Completing the square for H₈⁷⁺ as a bicapped trigonal antiprism

Nuclei 1–3 (charge 1) are at height z = 0.3, 0.3 from the z axis, at azimuths 0°, 120° and 240°; nuclei 4–6 (charge 1) are at height z = −0.3, 0.3 from the z axis, at azimuths 60°, 180° and 300°; nucleus 7 (charge 1) is at (0,0,0.6); nucleus 8 (charge 1) is at (0,0,−0.6). They are held fixed. An electron in ℝ³, at distances r₁, …, r₈ from them, has H = −½Δ − 1/r₁ − … − 1/r₈ in atomic units. We bound its ground energy E from below by an inequality that holds point by point.

Bounds are rounded outwards (lower ones down, upper ones up). Gaps, and the percentages of them closed, come from the printed numbers.

For any real vector field F, ‖∇ψ + Fψ‖² ≥ 0 shows that E is at least the infimum of W = V + ½div F − ½|F|², V being H's potential. With unit vectors uᵢ pointing away from the nuclei, div uᵢ = 2/rᵢ. So F = u₁ + u₂ + u₃ + u₄ + u₅ + u₆ + u₇ + u₈ cancels V exactly, but reaches |F| = 8 far away and proves only E ≥ −32.

The point group D₃d makes the sites within {1–6} and {7,8} equivalent. The distances are
site | to 1 | to 2 | to 3 | to 4 | to 5 | to 6 | to 7 | to 8
1 | 0 | 0.520 | 0.520 | 0.671 | 0.849 | 0.671 | 0.424 | 0.949
7 | 0.424 | 0.424 | 0.424 | 0.949 | 0.949 | 0.949 | 0 | 1.2

Keep those cusps but let F = Σ fᵢuᵢ weaken with tᵢ = rᵢ/(rᵢ + 0.5). Then V + ½div F = Σ [(fᵢ − Zᵢ)/rᵢ + ½uᵢ·∇fᵢ], Zᵢ being the charges. Tuning the coefficients, and then searching among round ones nearby, gives
f₁ = 1 − 1.7t₁ − 1.4t₁² + 0.8t₁(t₂+t₃) + 0.2t₁(t₄+t₆) + 0.5t₁t₅ + 0.3t₁t₇ + 0.7t₁t₈,
f₇ = 1 − 0.4t₇ − 1.4t₇² − 0.7t₇(t₁+t₂+t₃) + 0.2t₇(t₄+t₅+t₆) + 0.3t₇t₈,
and the others by symmetry. Far away every t is 1, so Σ fᵢ = 6×1.4 + 2×(−2) = 4.4 and W = −9.68. At some nearer points, in floating point, with W from the two rounded columns before it:
point | all tᵢ | all fᵢ | V + ½div F | ½F² | W
centroid | 0.46 0.46 0.46 0.46 0.46 0.46 0.55 0.55 | 0.70 0.70 0.70 0.70 0.70 0.70 0.08 0.08 | −11.569 | 0.000 | −11.569
midway 1–7 | 0.30 0.46 0.46 0.61 0.64 0.61 0.30 0.68 | 0.92 0.72 0.72 0.53 0.45 0.53 0.67 −0.58 | −9.200 | 1.611 | −10.811
midway 1–2 | 0.34 0.34 0.47 0.55 0.59 0.59 0.40 0.65 | 0.85 0.85 0.65 0.62 0.53 0.53 0.51 −0.40 | −10.372 | 0.810 | −11.182
midway 1–4 | 0.40 0.50 0.55 0.40 0.55 0.50 0.57 0.57 | 0.84 0.69 0.57 0.84 0.57 0.69 0.01 0.01 | −9.887 | 1.417 | −11.304
midway 1–8 | 0.49 0.55 0.55 0.38 0.49 0.38 0.60 0.49 | 0.71 0.59 0.59 0.82 0.63 0.82 −0.18 0.29 | −10.896 | 0.525 | −11.421
At a nucleus W stays finite, but can depend on the direction of approach: −10.01 ± 0.91 at 1 and −10.87 ± 0.13 at 7. The lowest value that a search finds is −11.593, at the distances 0.88, 0.88, 0.64, 0.71, 0.37, 0.37, 1.0, 0.49 from the nuclei. Points prove nothing between them, so interval arithmetic covers space, up to symmetry, with about 60000 boxes, and proves W ≥ −11.6 in all of them and beyond. Hence E ≥ −11.6.

W is concave in the coefficients, so tuning them is a convex problem. The proved floors below come from unrounded coefficients, tuned with a penalty on their size and a margin far away to spare boxes; the last column is the optimum without those, on sample points and uncertified. If ten million boxes give no proof, the penalty is raised, and the table counts only the last try. Gaps are measured from the top of −11.2527 ≤ E ≤ −11.2513, which 17 Sturmian shells give in 2.7 s.
terms in fᵢ | coefficients | E ≥ | gap/(−E) | boxes | time | optimum
tᵢ | 2 | −15.1 | 34% | 2000 | 0.8 s | −15.1
up to tᵢ² | 4 | −13.7 | 22% | 5000 | 0.5 s | −13.6
up to tᵢ⁴ | 8 | −12.4 | 10% | 200000 | 0.9 s | −12.2
up to tᵢ², tᵢtⱼ | 12 | −11.47 | 1.9% | 1000000 | 15 s | −11.42
up to tᵢ³, tᵢtⱼ | 14 | −11.311 | 0.53% | 2000000 | 24 s | −11.305
up to tᵢ⁴, tᵢtⱼ, tᵢ²tⱼ, tᵢtⱼ² | 32 | −11.273 | 0.19% | 6000000 | 91 s | −11.262

From the optimum −13.6, two more powers of tᵢ close 60% of the gap, and the products tᵢtⱼ instead close 93%. Leaving out one product and its symmetric partners lowers the optimum −11.42 to −11.54 for t₁t₇ (0.424 apart), but widens the fourth row's optimal gap by under a fifth for t₁t₂ (0.520 apart), t₁t₄ (0.671 apart), t₁t₅ (0.849 apart), t₁t₈ (0.949 apart) or t₇t₈ (1.2 apart).